Raising a lower bound with T1 and T2 operators, a few at a time: 4 electrons in 4 orbitals of [CH₂=CHCH₂···H···H]⁻ with H1 1.32 Å from C2 and 1.01 Å from H10

The reacting complex [CH₂=CHCH₂···H···H]⁻, with H1 1.32 Å from C2 and 1.01 Å from H10, in a straight line. We keep 4 electrons in 4 localized RHF/6-31G* orbitals, and freeze the other 22. Filled in the mean field: 1 = σ(H1–C2), 2 = σ(H1–H10). Empty: 3 = σ*(C2–H1–H10), 4 = outer s(H10). Outer orbitals lie beyond the valence shells.

Let a_p and b_p remove an up and a down electron from orbital p, and E_pq = a_p†a_q + b_p†b_q. Then H = Σ h_pq E_pq + ½ Σ (pq|rs) (E_pq E_rs − δ_qr E_ps) is defined by these rounded integrals, with h_pq = h_qp and (pq|rs) = (qp|rs) = (rs|pq). Any others are set to zero. That can drop small repulsion integrals. With that and the rounding, this H is only a model of the active space. Energies are in millihartree.
h11 = −1487, h22 = −1303, h33 = −814, h44 = −265, h12 = −205, h13 = 111, h14 = 2, h23 = 99, h24 = 222, h34 = −106
(11|11) = 598, (11|22) = 321, (11|33) = 520, (11|44) = 288, (22|22) = 554, (22|33) = 472, (22|44) = 545, (33|33) = 617, (33|44) = 443, (44|44) = 588
(12|12) = 20, (13|13) = 113, (14|14) = 6, (23|23) = 100, (24|24) = 116, (34|34) = 62
(11|12) = 21, (11|13) = 35, (11|14) = 10, (11|23) = −98, (11|24) = −46, (11|34) = 34, (22|12) = 30, (22|13) = −85, (22|14) = −12, (22|23) = 58, (22|24) = −136, (22|34) = −61, (33|12) = 51, (33|13) = −73, (33|14) = −15, (33|23) = −68, (33|24) = −117, (33|34) = 13, (44|12) = 21, (44|13) = −75, (44|14) = −9, (44|23) = 89, (44|24) = −162, (44|34) = −93
(12|13) = −39, (12|14) = −6, (12|23) = −25, (12|24) = −12, (12|34) = 11, (13|14) = 19, (13|23) = 11, (13|24) = 30, (13|34) = −8, (14|23) = 5, (14|24) = 3, (14|34) = −8, (23|24) = −30, (23|34) = −62, (24|34) = 55

E₀ is the lowest energy of this finite-basis H for 4 electrons with total spin 0. ⟨H⟩ is linear in the moments γ_pq = ⟨E_pq⟩ and Γ(pq|rs) = ⟨E_pq E_rs⟩ − δ_qr γ_ps, the spin-free one- and two-electron reduced density matrices (RDMs). As H is real, we can take the state to be real, with γ_pq = γ_qp and Γ(pq|rs) = Γ(rs|pq) = Γ(qp|sr). Minimizing ⟨H⟩ over all values of the moments that meet a chosen set of necessary conditions is a semidefinite program, and gives a lower bound (the variational 2-RDM method, or bootstrap).

Our operators are the excitations E_pq, the triplet excitations M_pq = √6 b_p†a_q, the singlet pairs S_pq = b_q a_p + b_p a_q, the triplet pairs T_pq = √6 a_q a_p, the hole pairs S† and T†, and c_p = √2 a_p and c†. The square roots only clear fractions. Averaging a state over all directions of its spin leaves γ and Γ unchanged, so we always do so, for trial states too. Then γ and Γ determine the averages of our operators' products, through ⟨a_p†a_q⟩ = γ_pq/2, ⟨a_p†b_r†b_s a_q⟩ = [2Γ(pq|rs) + Γ(ps|rq)]/6 and ⟨a_p†a_r†a_s a_q⟩ = [Γ(pq|rs) − Γ(ps|rq)]/6, and the same with a and b exchanged.

The N-representability conditions that we impose are:
- Sum rules, two for the number of electrons and one for the total spin: Σ γ_pp = 4, Σ_r Γ(pq|rr) = 3γ_pq and Σ_r Γ(pr|rq) = 0.
- The square O†O has ⟨O†O⟩ ≥ 0 for every real combination O of the operators in a chosen basis, so that their moment matrix ⟨A†B⟩ is positive semidefinite. It has a block for each type of operator, and the constant 1 counts as type E. Complete blocks give the P (S, T), Q (S†, T†) and G (E, M) conditions.

For a cubic operator O, the three-body terms cancel in the anticommutator {O†, O} = O†O + OO†, which we take as its square. So ⟨{O†, O}⟩ ≥ 0 is one more condition on the same moments (Erdahl). Cubic operators in the basis get blocks of their own, with entries ⟨{A†, B}⟩. The blocks Ec and Ma hold the products E_pq c_r (spin 1/2) and M_pq a_r (spin 3/2), and if complete they give the T2 condition. Sc and Ta hold S_pq c_r (spin 1/2) and T_pq a_r (spin 3/2), and give T1. Not all are independent, as S_pq c_r + S_qr c_p + S_rp c_q = 0.

This H is small enough to diagonalize, so we do that first. To make a trial state, we take the main kets of the exact lowest state, and optimize and round their amplitudes. This trial state, which we don't normalize, gives an upper bound. In its kets, pq creates the singlet pair a_p†b_q† + a_q†b_p†, and pp creates a_p†b_p†.
ψ = 1000|11 22⟩ − 64|22 33⟩ − 56|11 33⟩ − 54|11 44⟩ − 15|13 24⟩ + 13|11 34⟩ − 13|22 34⟩ − 9|13 22⟩ − 4|11 24⟩ − 4|14 23⟩ + 4|33 44⟩ − 3|22 44⟩ − 3|24 33⟩ + 2|12 33⟩ − |12 44⟩ − |23 44⟩
Its energy is U ≈ −3205.925, and its correlation energy, counted from its first ket, is 22. The orbitals hold 1.99, 1.99, 0.02 and 0.01 electrons, each rounded separately. By the gap we mean U minus the lower bound, and by a gain or loss a rise or fall of the lower bound. We also use E₀ to judge our progress and decide when to stop.

We start with every linear and quadratic operator in the basis. The bound is then −3206.578.

At each step we look for single operators or small groups that would rule out the current minimizer, and shortlist them, mainly by cheap estimates that use ψ. We try each candidate by solving again, and keep the one that raises the bound most per operator. Those that we show or work through are picked afterwards: the winner, and a sample that favours large gains and violations. Choices are made before rounding, and ties or very near ties are broken arbitrarily. Gains, losses and computed bounds follow from the rounded gaps, so a very small gain or loss shows as zero. Moments, matrix entries, weights and other diagnostics are each rounded from unrounded values, so they can disagree in the last digits, or show as zero when small. Numbers are computed in floating point unless they are called proved. Proved bounds are rounded outwards, and the windows between them come from the printed numbers, as do percentages. By the minimizer we mean the optimal moments, taken near their analytic centre if they aren't unique.

The dual solution is a certificate: it writes ⟨H⟩ as the bound plus nonnegative terms, such as weighted squares. A term's slack is its value in ψ, so the slacks add up to the gap and show where the bound, or ψ, falls short. In a tight certificate, an operator's square can therefore have a large weight only if the operator nearly annihilates ψ. A certificate's split into squares isn't unique, so squares that we quote in different places can come from different splits. If a square averages to −v at the minimizer, forcing it up to zero should raise the bound by about kv²/2, where k is its stiffness. A new operator often gains more than that, since it allows other squares too. One extra solve gives the stiffness of every square: 1/k = gᵀ(∇²Φ)⁻¹g, where g is the gradient of that average with respect to the independent moments, and Φ = −μ Σ log det is the interior-point solver's barrier, summed over the blocks and scalar inequalities, at the central path's point with μ = gap/200.

Step 1. The gap is 0.653. We try 22 candidates, and show 10.
Terms with most slack, taking at most one from each block: the square of M33 + 0.73 M11 + 0.45 M44 − 0.21 M13 + … with weight 127 has 0.13; the square of E24 + 0.6 E13 + 0.59 E34 − 0.66 + … with weight 85 has 0.13; the square of S34 + 0.75 S24 + 0.53 S33 − 0.43 S44 + … with weight 101 has 0.09.
The off-diagonal moments that lower the minimizer's energy most, relative to ψ, are Γ(13|13) = −0.132 (−0.127 in ψ; coefficient 113 in ⟨H⟩, counting every term with this moment), Γ(13|24) = −0.060 (−0.051 in ψ; coefficient 60 in ⟨H⟩), Γ(24|24) = −0.1107 (−0.1072 in ψ; coefficient 116 in ⟨H⟩) and γ24 = −0.0071 (−0.0067 in ψ; coefficient 444 in ⟨H⟩).
add | lowest eigenvector of the enlarged matrix | eigenvalue −v | eigenvector's square in ψ | k | kv²/2 | gain
E13c1, E21c4, E22c3, E23c2 | 0.9 E23c2 + 0.4 E22c3 − 0.2 E21c4 − 0.09 E13c1 | −0.0012 | 0.00027 | 260000 | 0.19 | 0.111
M11a4, M33a4 | 0.8 M33a4 + 0.7 M11a4 | −0.00049 | 0.000049 | 950000 | 0.11 | 0.092
M21a2, M31a4, M32a3 | 0.7 M32a3 + 0.6 M21a2 + 0.2 M31a4 | −0.0023 | 0.00044 | 49000 | 0.13 | 0.150
M22a4 | M22a4 | −0.00094 | 0.00023 | 110000 | 0.049 | 0.037
M23a4, M32a4 | M32a4 − 0.06 M23a4 | −0.0023 | 0.00008 | 26000 | 0.069 | 0.074
S12c4, S22c3, S23c1, S24c1 | 0.6 S24c1 − 0.6 S12c4 − 0.4 S23c1 − 0.3 S22c3 | −0.0033 | 0.00040 | 20000 | 0.11 | 0.263
S12c4, S22c3, S24c1 | 0.7 S24c1 − 0.6 S12c4 − 0.3 S22c3 | −0.0026 | 0.00064 | 20000 | 0.068 | 0.080
S13c2, S23c1 | S23c1 + 0.3 S13c2 | −0.00066 | 0.000046 | 590000 | 0.13 | 0.092
S22c1, S33c1 | S33c1 + 0.06 S22c1 | −0.0031 | 0.00010 | 15000 | 0.072 | 0.074
S22c3, S23c1, S24c1 | 0.8 S24c1 − 0.6 S23c1 − 0.2 S22c3 | −0.0017 | 0.00036 | 120000 | 0.17 | 0.186
We keep S12c4, S22c3, S23c1 and S24c1. Since S22c3 takes an electron from the nearly empty σ*(C2–H1–H10), and its adjoint puts an electron into the nearly full σ(H1–H10), both nearly annihilate ψ, and its square averages to only 0.059 there. The new certificate has S22c3 in the square of S24c1 − 0.51 S23c1 − 0.35 S12c4 − 0.3 S22c3, with weight 103.

Step 2. The gap is 0.390. We try 26 candidates, and show 8.
Terms with most slack: the square of S24c1 + 0.61 S23c1 − 0.24 S22c3 − 0.03 S12c4 with weight 71 has 0.06; the square of S34 + 0.78 S33 + 0.43 S24 − 0.27 S44 + … with weight 79 has 0.05.
(a) The minimizer has γ33 = 0.0165 (0.0159 in ψ) and Γ(14|14) = 0.003 (−0.006 in ψ; coefficient 6 in ⟨H⟩). For A = S33c2, B = S44c2 and C = S11c2,
⟨{A†, A}⟩ = 8 − 4γ22 − 8γ33 + 4Γ(22|33) + 4Γ(33|33) = 0.0521
⟨{A†, B}⟩ = 4Γ(34|34) = 0.0231, ⟨{B†, B}⟩ = 8 − 4γ22 − 8γ44 + 4Γ(22|44) + 4Γ(44|44) = 0.023
⟨{A†, C}⟩ = 4Γ(13|13) = −0.530, ⟨{B†, C}⟩ = 4Γ(14|14) = 0.010, ⟨{C†, C}⟩ = 8 − 8γ11 − 4γ22 + 4Γ(11|11) + 4Γ(11|22) = 7.91
So O = A − 0.9B + 0.07C has ⟨{O†, O}⟩ = −0.0076, against 0.0010 in ψ.
Adding S11c2, S33c2 and S44c2 would give the enlarged matrix the lowest eigenvalue −0.0045, whose eigenvector's square has stiffness 8700, which suggests a gain of 0.088. They gain 0.128, and separately they gain 0.023, 0.005 and 0.000.
(b) The minimizer has Γ(14|22) = −0.004 (0.000 in ψ; coefficient −24 in ⟨H⟩) and Γ(22|33) = 0.0172 (0.0180 in ψ). For A = S23c1, B = S12c4, C = S24c3 and D = S22c3,
⟨{A†, A}⟩ = 4 − 2γ11 − 2γ22 − 2γ33 + Γ(11|22) + Γ(11|33) + 2Γ(22|33) + 2Γ(23|32) = 0.000035
⟨{A†, B}⟩ = γ34 + Γ(13|41) − Γ(22|34) − Γ(23|42) = −0.00006, ⟨{B†, B}⟩ = 4 − 2γ11 − 2γ22 − 2γ44 + 2Γ(11|22) + Γ(11|44) + 2Γ(12|21) + Γ(22|44) = 0.00212
⟨{A†, C}⟩ = γ14 − Γ(12|24) + Γ(13|34) − Γ(14|22) = 0.00054, ⟨{B†, C}⟩ = γ13 − Γ(12|23) − Γ(13|22) + Γ(14|43) = −0.00039, ⟨{C†, C}⟩ = 4 − 2γ22 − 2γ33 − 2γ44 + Γ(22|33) + 2Γ(22|44) + 2Γ(24|42) + Γ(33|44) = 0.0034
⟨{A†, D}⟩ = 2γ12 − 2Γ(12|22) + 2Γ(13|32) = −0.00032, ⟨{B†, D}⟩ = 2Γ(12|43) = −0.0096, ⟨{C†, D}⟩ = −4γ24 + 4Γ(22|24) + 2Γ(24|33) = 0.0028, ⟨{D†, D}⟩ = 8 − 8γ22 − 4γ33 + 4Γ(22|22) + 4Γ(22|33) = 0.054
So O = A + 0.3B − 0.2C + 0.06D has ⟨{O†, O}⟩ = −0.00010, against 0.00034 in ψ.
Adding S24c3 would give eigenvalue −0.00013 and stiffness 160000, so we expect 0.001. It gains 0.004.
Gains from other candidates: M23a4 and M32a4 → 0.022; S11c3 → 0.037; S11c3, S11c4 and S44c3 → 0.201; S11c4 → 0.038; S13c2 → 0.029; S22c4 → 0.024.
We keep S11c3, S11c4 and S44c3. To see why S22c3 and S44c3 go together, note that (S22c3)†|11 44⟩ = (S44c3)†|11 22⟩. These kets have amplitudes −54 and 1000 in ψ, so they cancel in the adjoint of S22c3 + 0.054 S44c3. Its square averages to 0.035 in ψ, against 0.059 for S22c3 alone. The new certificate has S44c3 in the square of S11c3 − 0.83 S22c3 + 0.4 S11c4 − 0.05 S44c3 + …, with weight 55, and its cross terms with S44c3 supply 7.8 of the coefficient 38 of Γ(13|14) in ⟨H⟩.

Step 3. The gap is 0.189. We try 24 candidates, and show 6.
Terms with most slack: the square of E24 + 0.97 E13 + 0.3 E14 + 0.13 E23 + … with weight 181 has 0.031; the square of S11c3 − 0.75 S22c3 + 0.39 S11c4 + 0.13 S12c4 + … with weight 49 has 0.027; the square of S22† + 0.88 S11† − 0.52 S13† + 0.36 S12† + … with weight 69 has 0.026.
The minimizer has Γ(11|44) = 0.01267 (0.01298 in ψ). For A = S24c1, B = S11c3, C = S44c3 and D = S22c1,
⟨{A†, A}⟩ = 4 − 2γ11 − 2γ22 − 2γ44 + Γ(11|22) + Γ(11|44) + 2Γ(22|44) + 2Γ(24|42) = 0.003024
⟨{A†, B}⟩ = −2Γ(12|34) − 2Γ(14|32) = 0.00665, ⟨{B†, B}⟩ = 8 − 8γ11 − 4γ33 + 4Γ(11|11) + 4Γ(11|33) = 0.0279
⟨{A†, C}⟩ = 2Γ(13|24) = −0.1063, ⟨{B†, C}⟩ = 4Γ(14|14) = −0.014, ⟨{C†, C}⟩ = 8 − 4γ33 − 8γ44 + 4Γ(33|44) + 4Γ(44|44) = 7.91
⟨{A†, D}⟩ = −4γ24 + 2Γ(11|24) + 4Γ(22|24) = −0.0369, ⟨{B†, D}⟩ = −4Γ(12|32) = 0.005, ⟨{C†, D}⟩ = 0, ⟨{D†, D}⟩ = 8 − 4γ11 − 8γ22 + 4Γ(11|22) + 4Γ(22|22) = 7.91
So O = A − 0.23B + 0.013C + 0.005D has ⟨{O†, O}⟩ = −0.000085, against 0.00017 in ψ.
Adding S22c1 would give eigenvalue −0.00042 and stiffness 550000, so we expect 0.049. It gains 0.030.
Other candidates:
add | eigenvector | −v | in ψ | k | kv²/2 | gain
M23a4, M32a4 | M32a4 − 0.06 M23a4 | −0.00042 | 0.000082 | 170000 | 0.015 | 0.018
S11c2 | 0.9 S23c1 − 0.3 S11c3 + 0.2 S22c3 − 0.005 S11c2 + … | −0.00023 | 0.000064 | 1100000 | 0.029 | 0.022
S23c4 | 0.6 S12c4 − 0.6 S23c4 + 0.5 S23c1 − 0.2 S24c1 + … | −0.00060 | 0.00020 | 49000 | 0.009 | 0.016
S34c2 | 0.7 S23c1 + 0.3 S22c3 − 0.3 S11c3 + 0.3 S34c2 + … | −0.00049 | 0.00024 | 130000 | 0.016 | 0.024
S44c2 | 0.5 S12c4 − 0.5 S11c3 − 0.4 S23c1 − 0.06 S44c2 + … | −0.000088 | 0.00017 | 1800000 | 0.007 | 0.008
We keep S22c1, which takes three electrons from σ(H1–C2) and σ(H1–H10). The new certificate has S22c1 in the square of S11c3 − 0.71 S22c3 − 0.57 S24c1 − 0.009 S22c1 + …, with weight 50.

Step 4. The gap is 0.159. We try 22 candidates, and show 9.
(a) The minimizer has γ23 = −0.0033 (−0.0001 in ψ; coefficient 198 in ⟨H⟩). For A = S33c1, B = S23c1 and C = S22c1,
⟨{A†, A}⟩ = 8 − 4γ11 − 8γ33 + 4Γ(11|33) + 4Γ(33|33) = 0.0253
⟨{A†, B}⟩ = −4γ23 + 2Γ(11|23) + 4Γ(23|33) = 0.0014, ⟨{B†, B}⟩ = 4 − 2γ11 − 2γ22 − 2γ33 + Γ(11|22) + Γ(11|33) + 2Γ(22|33) + 2Γ(23|32) = 0.0002
⟨{A†, C}⟩ = 4Γ(23|23) = −0.451, ⟨{B†, C}⟩ = −4γ23 + 2Γ(11|23) + 4Γ(22|23) = −0.013, ⟨{C†, C}⟩ = 8 − 4γ11 − 8γ22 + 4Γ(11|22) + 4Γ(22|22) = 7.91
So O = A − 0.6B + 0.06C has ⟨{O†, O}⟩ = −0.0010, against 0.00030 in ψ.
Adding S33c1 would give eigenvalue −0.0015 and stiffness 43000, so we expect 0.048. It gains 0.043.
(b) The minimizer has γ14 = −0.0014 (0.0002 in ψ; coefficient 4 in ⟨H⟩) and Γ(12|23) = 0.0172 (0.0165 in ψ; coefficient −50 in ⟨H⟩). For A = S12c4, B = S23c1, C = S23c4 and D = S22c3,
⟨{A†, A}⟩ = 4 − 2γ11 − 2γ22 − 2γ44 + 2Γ(11|22) + Γ(11|44) + 2Γ(12|21) + Γ(22|44) = 0.00162
⟨{A†, B}⟩ = γ34 + Γ(13|41) − Γ(22|34) − Γ(23|42) = −0.00023, ⟨{B†, B}⟩ = 4 − 2γ11 − 2γ22 − 2γ33 + Γ(11|22) + Γ(11|33) + 2Γ(22|33) + 2Γ(23|32) = 0.00024
⟨{A†, C}⟩ = −2γ13 + 2Γ(12|23) + 2Γ(13|22) + Γ(13|44) = 0.00058, ⟨{B†, C}⟩ = −2γ14 + Γ(14|22) + Γ(14|33) = 0.00050, ⟨{C†, C}⟩ = 4 − 2γ22 − 2γ33 − 2γ44 + 2Γ(22|33) + Γ(22|44) + 2Γ(23|32) + Γ(33|44) = 0.0009
⟨{A†, D}⟩ = 2Γ(12|43) = −0.0091, ⟨{B†, D}⟩ = 2γ12 − 2Γ(12|22) + 2Γ(13|32) = 0.0001, ⟨{C†, D}⟩ = 2γ24 − 2Γ(22|24) + 2Γ(23|34) = −0.0005, ⟨{D†, D}⟩ = 8 − 8γ22 − 4γ33 + 4Γ(22|22) + 4Γ(22|33) = 0.059
So O = A + B − 0.8C + 0.1D has ⟨{O†, O}⟩ = −0.00088, against 0.00058 in ψ.
Adding S23c4 would give eigenvalue −0.00047 and stiffness 69000, so we expect 0.008. It gains 0.019.
Gains from other candidates: M23a4 and M32a4 → 0.014; S12c3 → 0.010; S13c2 → 0.010; S24c3 → 0.013; S33c4 → 0.006; S34c1 → 0.009; S44c1 → 0.024.
We keep S33c1, which takes three electrons from σ(H1–C2) and σ*(C2–H1–H10). Note that S33c1|11 33⟩ = S22c1|11 22⟩. These kets have amplitudes −56 and 1000 in ψ, so they cancel in S33c1 + 0.056 S22c1. Its square averages to 0.00010 in ψ, against 0.025 for S33c1 alone. The new certificate has S33c1 in the square of S33c1 − 0.4 S11c3 − 0.38 S23c1 + 0.06 S22c1 + …, with weight 63, and its cross terms with S33c1 supply 30 of the coefficient 100 of Γ(23|23) in ⟨H⟩.

Step 5. The gap is 0.116. We try 22 candidates, and show 8.
Terms with most slack: the square of E24 + 0.97 E13 + 0.27 E14 + 0.2 E23 + … with weight 194 has 0.025; the square of S23c1 − 0.92 S24c1 − 0.48 S12c4 + 0.43 S22c3 + … with weight 76 has 0.021.
(a) The minimizer has γ33 = 0.0163 (0.0159 in ψ). For A = S33c1, B = S34c2 and C = S22c1,
⟨{A†, A}⟩ = 8 − 4γ11 − 8γ33 + 4Γ(11|33) + 4Γ(33|33) = 0.02557
⟨{A†, B}⟩ = 2Γ(12|34) = −0.00501, ⟨{B†, B}⟩ = 4 − 2γ22 − 2γ33 − 2γ44 + Γ(22|33) + Γ(22|44) + 2Γ(33|44) + 2Γ(34|43) = 0.0042
⟨{A†, C}⟩ = 4Γ(23|23) = −0.4496, ⟨{B†, C}⟩ = −2Γ(13|24) − 2Γ(14|23) = 0.0764, ⟨{C†, C}⟩ = 8 − 4γ11 − 8γ22 + 4Γ(11|22) + 4Γ(22|22) = 7.907
So O = A + 0.2B + 0.055C has ⟨{O†, O}⟩ = −0.00012, against 0.000037 in ψ.
Adding S34c2 would give eigenvalue −0.00034 and stiffness 250000, so we expect 0.014. It gains 0.025.
(b) The minimizer has γ23 = −0.0035 (−0.0001 in ψ; coefficient 198 in ⟨H⟩) and γ24 = −0.0082 (−0.0067 in ψ; coefficient 444 in ⟨H⟩). For A = S23c1, B = S34c1, C = S33c1 and D = S11c4,
⟨{A†, A}⟩ = 4 − 2γ11 − 2γ22 − 2γ33 + Γ(11|22) + Γ(11|33) + 2Γ(22|33) + 2Γ(23|32) = 0.00026
⟨{A†, B}⟩ = −2γ24 + Γ(11|24) + 2Γ(23|34) + 2Γ(24|33) = 0.00040, ⟨{B†, B}⟩ = 4 − 2γ11 − 2γ33 − 2γ44 + Γ(11|33) + Γ(11|44) + 2Γ(33|44) + 2Γ(34|43) = 0.0043
⟨{A†, C}⟩ = −4γ23 + 2Γ(11|23) + 4Γ(23|33) = 0.00081, ⟨{B†, C}⟩ = −4γ34 + 2Γ(11|34) + 4Γ(33|34) = −0.0061, ⟨{C†, C}⟩ = 8 − 4γ11 − 8γ33 + 4Γ(11|33) + 4Γ(33|33) = 0.026
⟨{A†, D}⟩ = −2Γ(12|43) − 2Γ(13|42) = −0.00352, ⟨{B†, D}⟩ = 2γ13 − 2Γ(11|13) − 2Γ(13|44) − 2Γ(14|43) = 0.0025, ⟨{C†, D}⟩ = −4Γ(13|43) = −0.0003, ⟨{D†, D}⟩ = 8 − 8γ11 − 4γ44 + 4Γ(11|11) + 4Γ(11|44) = 0.059
So O = A − 0.3B − 0.1C + 0.07D has ⟨{O†, O}⟩ = −0.00017, against 0.00015 in ψ.
Adding S34c1 would give eigenvalue −0.00020 and stiffness 350000, so we expect 0.007. It gains 0.015.
Gains from other candidates: S13c2 → 0.013; S13c4 → 0.022; S13c4, S14c3 and S33c2 → 0.043; S13c4 and S33c2 → 0.037; S14c3 → 0.016; S24c3 → 0.017.
We keep S34c2, which takes three electrons from σ(H1–H10), σ*(C2–H1–H10) and outer s(H10). Since S34c2 takes an electron from the nearly empty outer s(H10), and its adjoint puts an electron into the nearly full σ(H1–H10), both nearly annihilate ψ, and its square averages to only 0.0042 there. The new certificate has S34c2 in the square of S33c1 + 0.74 S23c1 + 0.57 S12c4 − 0.38 S24c1 + 0.29 S34c2 + …, with weight 66, and its cross terms with S34c2 supply −36 of the coefficient −50 of Γ(12|23) in ⟨H⟩.

Step 6. The gap is 0.091. We try 22 candidates, and show 8.
add | eigenvector | −v | in ψ | k | kv²/2 | gain
M11a2, M21a3, M31a4 | M11a2 + 0.2 M31a4 − 0.1 M21a3 | −0.00011 | 0.000049 | 670000 | 0.004 | 0.004
S12c3 | 0.7 S12c3 + 0.5 S33c1 + 0.3 S11c3 + 0.2 S11c4 + … | −0.00027 | 0.000037 | 430000 | 0.016 | 0.018
S13c2 | 0.6 S13c2 − 0.6 S33c1 − 0.3 S11c3 − 0.2 S34c2 + … | −0.00023 | 0.000081 | 350000 | 0.009 | 0.018
S13c4 | 0.6 S23c1 − 0.5 S12c4 + 0.3 S13c4 − 0.3 S33c1 + … | −0.00024 | 0.000055 | 140000 | 0.004 | 0.010
S14c3 | 0.7 S14c3 + 0.6 S24c1 − 0.3 S11c3 − 0.2 S23c1 + … | −0.00018 | 0.000049 | 81000 | 0.001 | 0.006
S23c4 | 0.5 S23c4 − 0.5 S23c1 − 0.5 S24c1 + 0.3 S33c1 + … | −0.00014 | 0.000029 | 190000 | 0.002 | 0.003
S24c3 | 0.5 S24c1 + 0.5 S24c3 + 0.4 S23c1 − 0.4 S33c1 + … | −0.00013 | 0.000023 | 210000 | 0.002 | 0.003
S44c1 | 0.7 S24c1 + 0.5 S23c1 − 0.4 S33c1 + 0.08 S44c1 + … | −0.00011 | 0.000010 | 650000 | 0.004 | 0.006
We keep S12c3, which takes three electrons from σ(H1–C2), σ(H1–H10) and σ*(C2–H1–H10).

Step 7. The gap is 0.073. We try 21 candidates, and show 10.
Slack in each block or other part of the certificate, leaving out any that rounds to zero: E 0.035, M 0.006, S 0.006, S† 0.006, T 0.001, T† 0.001, Sc 0.018.
Terms with most slack: the square of E13 + 0.73 E24 + 0.29 E23 + 0.16 E14 + … with weight 271 has 0.025; the square of S33c1 + 0.77 S23c1 − 0.71 S24c1 + 0.35 S22c3 + … with weight 60 has 0.010.
(a) The minimizer has γ33 = 0.01625 (0.01592 in ψ) and Γ(23|32) = −0.00943 (−0.00923 in ψ; coefficient 100 in ⟨H⟩). For A = S23c1, B = S13c4, C = S11c4 and D = S33c1,
⟨{A†, A}⟩ = 4 − 2γ11 − 2γ22 − 2γ33 + Γ(11|22) + Γ(11|33) + 2Γ(22|33) + 2Γ(23|32) = 0.000288
⟨{A†, B}⟩ = γ24 + Γ(12|41) − Γ(23|34) − Γ(24|33) = −0.00036, ⟨{B†, B}⟩ = 4 − 2γ11 − 2γ33 − 2γ44 + 2Γ(11|33) + Γ(11|44) + 2Γ(13|31) + Γ(33|44) = 0.0038
⟨{A†, C}⟩ = −2Γ(12|43) − 2Γ(13|42) = −0.00347, ⟨{B†, C}⟩ = −4γ13 + 4Γ(11|13) + 2Γ(13|44) = −0.0051, ⟨{C†, C}⟩ = 8 − 8γ11 − 4γ44 + 4Γ(11|11) + 4Γ(11|44) = 0.0587
⟨{A†, D}⟩ = −4γ23 + 2Γ(11|23) + 4Γ(23|33) = 0.00027, ⟨{B†, D}⟩ = 2γ34 + 2Γ(13|41) − 2Γ(33|34) = 0.0029, ⟨{C†, D}⟩ = −4Γ(13|43) = −0.0002, ⟨{D†, D}⟩ = 8 − 4γ11 − 8γ33 + 4Γ(11|33) + 4Γ(33|33) = 0.025
So O = A + 0.2B + 0.08C − 0.04D has ⟨{O†, O}⟩ = −0.000073, against 0.000078 in ψ.
Adding S13c4 would give eigenvalue −0.00019 and stiffness 150000, so we expect 0.003. It gains 0.007.
(b) The minimizer has γ33 = 0.01625 (0.01592 in ψ) and Γ(23|32) = −0.00943 (−0.00923 in ψ; coefficient 100 in ⟨H⟩). For A = S23c1, B = S11c4 and C = S11c2,
⟨{A†, A}⟩ = 4 − 2γ11 − 2γ22 − 2γ33 + Γ(11|22) + Γ(11|33) + 2Γ(22|33) + 2Γ(23|32) = 0.000288
⟨{A†, B}⟩ = −2Γ(12|43) − 2Γ(13|42) = −0.00347, ⟨{B†, B}⟩ = 8 − 8γ11 − 4γ44 + 4Γ(11|11) + 4Γ(11|44) = 0.059
⟨{A†, C}⟩ = 2γ13 − 2Γ(11|13) − 2Γ(12|23) − 2Γ(13|22) = 0.0357, ⟨{B†, C}⟩ = −4γ24 + 4Γ(11|24) = −0.03, ⟨{C†, C}⟩ = 8 − 8γ11 − 4γ22 + 4Γ(11|11) + 4Γ(11|22) = 7.91
So O = A + 0.06B − 0.004C has ⟨{O†, O}⟩ = −0.000061, against 0.000011 in ψ.
Adding S11c2 would give eigenvalue −0.00011 and stiffness 1700000, so we expect 0.010. It gains 0.018.
Gains from other candidates: M11a2, M21a3 and M31a4 → 0.001; M31a3, M31a4 and M42a3 → 0.000; S14c3 → 0.008; S24c3 → 0.003; S33c4 → 0.004; S34c1 → 0.006; S44c1 → 0.007; S44c1 and S44c2 → 0.018.
We keep S11c2, which takes three electrons from σ(H1–C2) and σ(H1–H10).

With 12 operators added, the bound is −3205.980 and the gap is 0.055. We stop here, because little is left to gain in this way.

To judge what completing one block would gain, we can add up kv²/2 over the negative eigenvectors that it would have at the last minimizer:
block | lowest eigenvalue | Σ kv²/2 | gain
Ec | −0.00038 | 0.065 | 0.042
Ma | −0.00048 | 0.013 | 0.038
Sc | −0.00056 | 0.013 | 0.038
Ta | 0 | 0 | 0.000
Completing every cubic block would leave a gap of 0.013.

To see which of the first 6 choices still matter, we take each out of the final basis in turn:
operators | gain when added | loss if removed now
S12c4, S22c3, S23c1, S24c1 | 0.263 | 0.364
S11c3, S11c4, S44c3 | 0.201 | 0.106
S22c1 | 0.030 | 0.051
S33c1 | 0.043 | 0.042
S34c2 | 0.025 | 0.019
S12c3 | 0.018 | 0.026

The sum-of-squares certificate for the conditions that we chose, rounded to rational numbers and verified in exact arithmetic, proves E₀ ≥ −3205.981. These are some of its main squares:
weight | operator | slack
414 | E24 + 0.22 E13 + 0.13 E14 + 0.11 E23 + … | 0.015
298 | S11† + 0.34 S12† + 0.29 S22† + 0.13 S13† + … | 0.010
244 | S23c1 + 0.6 S12c3 − 0.52 S24c1 − 0.28 S12c4 + … | 0.003
151 | S12c4 + 0.67 S24c1 + 0.67 S12c3 + 0.5 S33c1 + … | 0.003
85 | S33c1 − 0.3 S24c1 + 0.22 S34c2 + 0.08 S12c3 + … | 0.004
48 | S11c3 − 0.79 S22c3 + 0.36 S11c4 − 0.18 S12c3 + … | 0.005

With the trial state, we have proved −3205.981 ≤ E₀ ≤ −3205.925, a window of 0.056, or 0.25% of ψ's correlation energy. Our earlier diagonalization gave E₀ ≈ −3205.938, so the lower bound is off by 0.043 and the upper by 0.013.